The low levels of HeH₁₂¹³⁺ as a centred icosahedron

Nucleus 1 (charge 2) is at the origin; nuclei 2–13 (charge 1) are 2 from the origin along the cyclic shifts of (0,±2,±(√5+1)). They are held fixed. An electron in ℝ³, at distances r₁, …, r₁₃ from them, has H = −½Δ − 2/r₁ − 1/r₂ − … − 1/r₁₃ in atomic units. Which levels lie below −3.78125, and in what order?

Bounds are rounded outwards (lower ones down, upper ones up). Gaps come from the printed bounds.

The point group Ih makes the sites within {2–13} equivalent. Its 10 symmetry sectors are named here by a function that belongs to each, about the centroid, (s) being the invariant one; (x,y,z) and (P₃ about a fivefold axis) are 3-fold, and (xyz) is 4-fold, and (xy) is 5-fold. The second level of (s) is called 2(s). One s orbital on each of the 13 sites spans 2×(s), (x,y,z), (xy) and (P₃ about a fivefold axis).

The table gives the distances Rᵢⱼ and, from their unrounded values, the potential of the other charges Zⱼ and ⟨H⟩ (rounded up) in each nucleus's own 1s orbital.
site | to 1 | to 2–13 | Σ Zⱼ/Rᵢⱼ | 1s energy
1 | – | 2 (×12) | 6.00 | −7.98
2 | 2 | 2.10 (×5), 3.40 (×5), 4 | 5.10 | −5.42

By Birman–Schwinger, the levels below −(2.75)²/2 are as many as the eigenvalues above 2.75 of Σ ZᵢPᵢₙ/n, where Zᵢ is site i's charge and Pᵢₙ projects on its shell n of Sturmians (hydrogen orbitals with exponent 2.75) in the inner product of −½Δ + 3.78125. Past shell N, replacing 1/n by 0 can only lower that count, and by 1/(N+1) only raise it. The larger count is finite once 14/(N+1) < 2.75, from N = 5 on. Interval arithmetic gives these numbers of levels in each sector, and of states in all:
N | (s) | (x,y,z) | (xy) | (xyz) | (P₃ about a fivefold axis) | others | states | time
2 | ≥0 | ≥0 | ≥0 | ≥0 | ≥0 | ≥0 | ≥0 | 20 ms
3 | ≥1 | ≥0 | ≥0 | ≥0 | ≥0 | ≥0 | ≥1 | 20 ms
4 | ≥1 | ≥1 | ≥0 | ≥0 | ≥0 | ≥0 | ≥4 | 20 ms
6 | 2–3 | 1–2 | 1–2 | 0–1 | 0–1 | 0 | 10–26 | 0.1 s
8 | 2–3 | 2 | 1 | 1 | 1 | 0 | 20–21 | 0.2 s
12 | 3 | 2 | 1 | 1 | 1 | 0 | 21 | 0.8 s
So exactly 21 states, not counting spin, lie below −3.78125.

Moving the exponent from 2.75 until a count changes encloses each level E.
level | N=4 (0.2 s) | N=8 (0.3 s) | N=16 (4.3 s) | functions | last gap/(−E)
1(s) | [−9.79, −5.76] | [−8.09, −7.88] | [−8.007, −7.980] | 260 | 0.3%
2(s) | [−7.29, −3.37] | [−5.99, −5.79] | [−5.917, −5.894] | 260 | 0.4%
3(s) | [−6.34, −1.52] | [−4.15, −3.74] | [−4.017, −3.990] | 260 | 0.7%
1(x,y,z) | [−7.01, −4.13] | [−6.208, −6.169] | [−6.1966, −6.1936] | 580 | 0.05%
2(x,y,z) | [−6.15, −2.05] | [−4.50, −4.34] | [−4.4725, −4.4673] | 580 | 0.1%
1(xy) | [−6.67, −2.96] | [−5.30, −5.17] | [−5.2735, −5.2667] | 894 | 0.1%
1(xyz) | [−5.34, −1.81] | [−4.14, −3.97] | [−4.12870, −4.12774] | 641 | 0.02%
1(P₃ about a fivefold axis) | [−6.57, −2.07] | [−4.70, −4.36] | [−4.632, −4.616] | 570 | 0.3%
Of 24 pairs of levels in different sectors, these columns order 1, 22 and 24. N = 16 proves 1(s) < 1(x,y,z) < 2(s) < 1(xy) < 1(P₃ about a fivefold axis) < 2(x,y,z) < 1(xyz) < 3(s).

The first excitation, to 1(x,y,z), costs between 1.78 and 1.82.

With all lengths times 0.5, N = 16 gives 1(s) in [−13.7245, −13.7182], 1(x,y,z) in [−10.4245, −10.4217], 2(s) in [−8.784, −8.771], 1(xy) in [−7.9252, −7.9210], 1(P₃ about a fivefold axis) in [−5.9252, −5.9179], 2(x,y,z) in [−6.14905, −6.14833], 1(xyz) in [−5.47415, −5.47361] and 3(s) in [−5.373, −5.362]. So on the way 1(P₃ about a fivefold axis) crosses 2(x,y,z).